Frustrating spins 1/2 on an 8-site fragment of the triangular lattice

All 8 sites have spin s = 1/2. H = Σ J Sᵢ·Sⱼ over 9 bonds:
J = 1 on 1–5, 2–3, 2–5, 3–6, 4–7, 6–7, 7–8
J = x on 1–2, 4–8
As x rises from 0, bound the first point x* at which the ground state's total spin changes.

Bounds are rounded outwards (lower ones down, upper ones up), and the intercepts and slopes of the states' lines are rounded up. Percentages come from the printed bounds.

Write H = A + xB. For x ≤ 0, Lieb–Mattis applies to the sublattices {1,2,4,6,8} and {3,5,7}, of spins 5×1/2 = 5/2 and 3×1/2 = 3/2, so S = 1. Let E be the lowest energy with S = 1, and F that of the other 4 sectors. Certified diagonalization (<0.1 s) gives, at x = 0:
S | multiplets | energy ≥ | slope ⟨B⟩ ≤
0 | 14 | −2.894 | 0.481
1 | 28 | −3.096 | 0.463
2 | 20 | −2.102 | 0.416
3 | 7 | −0.367 | 0.491
4 | 1 | 1.749 | 0.501

Split B into solvable pieces:
  S₁·S₂ ≥ −(1/2)×(1/2 + 1) = −0.75
  S₄·S₈ ≥ −(1/2)×(1/2 + 1) = −0.75
So B ≥ −0.75 − 0.75 = −1.5. By Weyl, F ≥ −2.894 − 1.5x while E's state at x = 0 gives E ≤ −3.095 + 0.463x, so x* ≥ 0.201/1.963 ≥ 0.102.

E and F are concave, so they lie above their chords and below their states' lines ⟨A⟩ + x⟨B⟩. The spin holds while one of E's lines is under F's chords, and has changed once one of F's lines is under E's chords. A coarse scan first finds the spin changed at x = 1, so start there.
x = 1: E ≥ −2.688 with line −1.495 − 1.192x, and F ≥ −3.117 (S = 0) with line −2.366 − 0.749x.
  −3.095 + 0.463x minus F's chord is −0.201 at 0 and 0.485 at 1, so x* ≥ 1×0.201/0.686 ≥ 0.29.
  −2.366 − 0.749x minus E's chord is 0.73 at 0 and −0.427 at 1, so x* ≤ 1×0.73/1.157 ≤ 0.64.
x = 0.5: E ≥ −2.872 with line −3.085 + 0.427x, and F ≥ −2.783 (S = 0) with line −2.478 − 0.607x.
  [0, 0.5] is safe: at worst, at 0.5, −2.871 < −2.783.
  −3.085 + 0.427x minus F's chord is −0.0885 at 0.5 and 0.459 at 1, so x* ≥ 0.5 + 0.5×0.0885/0.5475 ≥ 0.580.
  −2.478 − 0.607x minus E's chord is 0.0905 at 0.5 and −0.397 at 1, so x* ≤ 0.5 + 0.5×0.0905/0.4875 ≤ 0.593.
x = 0.6: E ≥ −2.8299 with line −3.0777 + 0.4132x, and F ≥ −2.8444 (S = 0) with line −2.4689 − 0.6256x.
  −3.0777 + 0.4132x minus F's chord is −0.0881 at 0.5 and 0.01462 at 0.6, so x* ≥ 0.5 + 0.1×0.0881/0.10272 ≥ 0.5857.
  −2.4689 − 0.6256x minus E's chord is 0.0903 at 0.5 and −0.01436 at 0.6, so x* ≤ 0.5 + 0.1×0.0903/0.10466 ≤ 0.5863.

So 0.5857 ≤ x* ≤ 0.5863. The width is 0.10% of the lower end, and Weyl's bound reached 17% of that end. Classical spins start to cant near 0.500. Further diagonalization finds a ground state with S = 0 at x = 0.588, 1, 1.5, 2, 3, 5 and 10.